Pairing of 8 active electrons in shells of a circular disc: quasi-spin bounds

Above five frozen levels, the model keeps six levels at ε = 0, 0.9, 2.2, 2.6, 2.8, 4.6 (in model units), with room for Ω = 2, 2, 2, 1, 2, 2 time-reversed pairs. All 8 electrons are paired (seniority 0). With p_j pairs in level j, and S₊ = Σ S_j₊ creating a pair in any state,
H = 1.8 p₂ + 4.4 p₃ + 5.2 p₄ + 5.6 p₅ + 9.2 p₆ − G S₊S₋, G = 0.4.
Bound the lowest energy E in this sector.

Bounds are rounded outwards (lower ones down, upper ones up), and the terms that go into them to the safe side. Gaps come from the printed numbers, unless stated otherwise.

The levels are quasi-spins 1, 1, 1, 1/2, 1, 1, with S_j₊S_j₋ = p_j(Ω_j − p_j + 1). The Fermi sea p = (2, 2, 0, 0, 0, 0) gives E ≤ 3.6 − 0.4·(2·1 + 2·1) = 2. The total quasi-spin is ≤ 11/2, so its Casimir gives S₊S₋ ≤ 4·8 = 32 and E ≥ 3.6 − 0.4·32 = −9.2. The state φ that attains 32 fills each level to 4/11, and has energy (4/11)·47.2 − 12.8 ≤ 4.364.

Schur complement. The state φ draws 4 of 11 places without replacement, so its energy variance is (4·7/10)·[304.24/11 − (47.2/11)²] ≤ 25.8896. Orthogonal to φ the quasi-spin is ≤ 9/2, so S₊S₋ ≤ 3·7 and H ≥ 3.6 − 0.4·21 = −4.8. With φ's energy rounded down, the lower root of (4.3636 − E)(−4.8 − E) = 25.8896 gives E ≥ −7.066.

Cauchy–Schwarz. With weights w = 0.25, 0.26, 0.18, 0.08, 0.14, 0.09 of sum 1, S₊S₋ ≤ Σ S_j₊S_j₋/w_j, so H ≥ Σ f_j(p_j) with convex f_j:
f₁ = −(0.4/0.25) p(3 − p), increments −3.200, 0
f₂ = 1.8 p − (0.4/0.26) p(3 − p), increments −1.277, 1.800
f₃ = 4.4 p − (0.4/0.18) p(3 − p), increments −0.044, 4.400
f₄ = 5.2 p − (0.4/0.08) p(2 − p), increments 0.200
f₅ = 5.6 p − (0.4/0.14) p(3 − p), increments −0.114, 5.600
f₆ = 9.2 p − (0.4/0.09) p(3 − p), increments 0.311, 9.200
The 4 smallest increments end at −0.044 (next: 0) and give p = (1, 1, 1, 0, 1, 0), so E ≥ −3.2 − 1.277 − 0.0445 + 0 − 0.1143 + 0 ≥ −4.636.

Two-level pieces. Write H as a sum of five pieces, each with one step of the spectrum and a share of G, so that E is at least the sum of their minima. With q pairs above level k, a piece is tridiagonal in q, for two quasi-spins that Perron–Frobenius makes maximal.
k | piece | quasi-spins | q | lowest ≥
1 | 1.8 q − 0.088 S₊S₋ | 1, 9/2 | 2 to 4 | 1.7945
2 | 2.6 q − 0.232 S₊S₋ | 2, 7/2 | 0 to 4 | −2.6575
3 | 0.8 q − 0.056 S₊S₋ | 3, 5/2 | 0 to 4 | −0.9766
4 | 0.4 q − 0.02 S₊S₋ | 7/2, 2 | 0 to 4 | −0.3901
5 | 3.6 q − 0.004 S₊S₋ | 9/2, 1 | 0 to 2 | −0.0963
Piece 1 has diagonal (2.016, 3.376, 5.088) and off-diagonal −0.088·(√42, √48). Shifted by −1.7945, its pivots are 0.222, 0.113, 0.0073 > 0.
Piece 2 has diagonal (−0.928, −0.416, 1.024, 3.392, 6.688) and off-diagonal −0.232·(√28, √72, √90, 8). Shifted by 2.6575, its pivots are 1.73, 1.37, 0.853, 0.371, 0.052 > 0.
Piece 5 has diagonal (−0.096, 3.508, 7.128) and off-diagonal −0.004·(√48, √42). Shifted by 0.0963, its pivots are 0.000300, 1.04, 7.2 > 0.
Summing all five, E ≥ −2.326.

Barta. No off-diagonal element of H is positive, so E is at least the least local energy Hψ/ψ of any ψ > 0. With the amplitude Π x_j^p_j on each placement of the 4 pairs, Hψ/ψ = Σ 2ε_j p_j − G[4 + (Σ p_j/x_j)(Σ (Ω_j − p_j) x_j)]. For x = 1, 0.88, 0.4, 0.35, 0.33, 0.22, the five lowest of the 75 fillings p and the highest are
(2, 2, 0, 0, 0, 0): 3.6 − 0.4·(4 + 4.2728·2.25) ≥ −1.846
(0, 0, 1, 1, 2, 0): 20.8 − 0.4·(4 + 11.4178·4.6) ≥ −1.809
(2, 0, 2, 0, 0, 0): 8.8 − 0.4·(4 + 7·3.21) ≥ −1.788
(0, 0, 0, 0, 2, 2): 29.6 − 0.4·(4 + 15.1516·4.91) ≥ −1.758
(0, 0, 0, 1, 2, 1): 25.6 − 0.4·(4 + 13.4633·4.78) ≥ −1.742
(0, 2, 0, 0, 0, 2): 22 − 0.4·(4 + 11.3637·3.81) ≥ 3.081
So E ≥ −1.846.

The projected BCS state (S₁₊ + 0.66 S₂₊ + 0.3 S₃₊ + 0.25 S₄₊ + 0.23 S₅₊ + 0.13 S₆₊)⁴|0⟩/4! has a squared norm of about 0.858, the t⁴ coefficient of (1 + t)² (1 + 0.4356 t)² (1 + 0.09 t)² (1 + 0.0625 t) (1 + 0.0529 t)² (1 + 0.0169 t)². It has ⟨p⟩ ≈ 1.66, 1.32, 0.463, 0.168, 0.289, 0.0977 and, from unrounded values, Σ 2ε_j⟨p_j⟩ ≤ 7.80588 and ⟨S₊S₋⟩ ≥ 21.39294, so E ≤ 7.80588 − 0.4·21.39294 ≤ −0.7512. Barta's least and greatest local energies Hψ/ψ for a converged ψ > 0 (75 components, 20 ms) give −0.7805 ≤ E ≤ −0.7804, with ⟨p⟩ ≈ 1.66, 1.33, 0.455, 0.165, 0.285, 0.101. That upper bound is a gain of 2.7804 on the sea, of which this projected state misses 1.1%.

The column G = 0.4 gives the gap from each lower bound above to −0.7804, as a share of that gain. The other two use their own gains, and retuned, unrounded bounds.
method | G = 0.1 | G = 0.4 | G = 1.6 | time
Casimir | 3490% | 303% | 37% | <1 ms
Schur | 4405% | 226% | 6.2% | <1 ms
Cauchy–Schwarz | 647% | 139% | 60% | 40 ms
two-level pieces | 114% | 56% | 2.8% | 0.2 s
Barta | 214% | 38% | 1.4% | 30 ms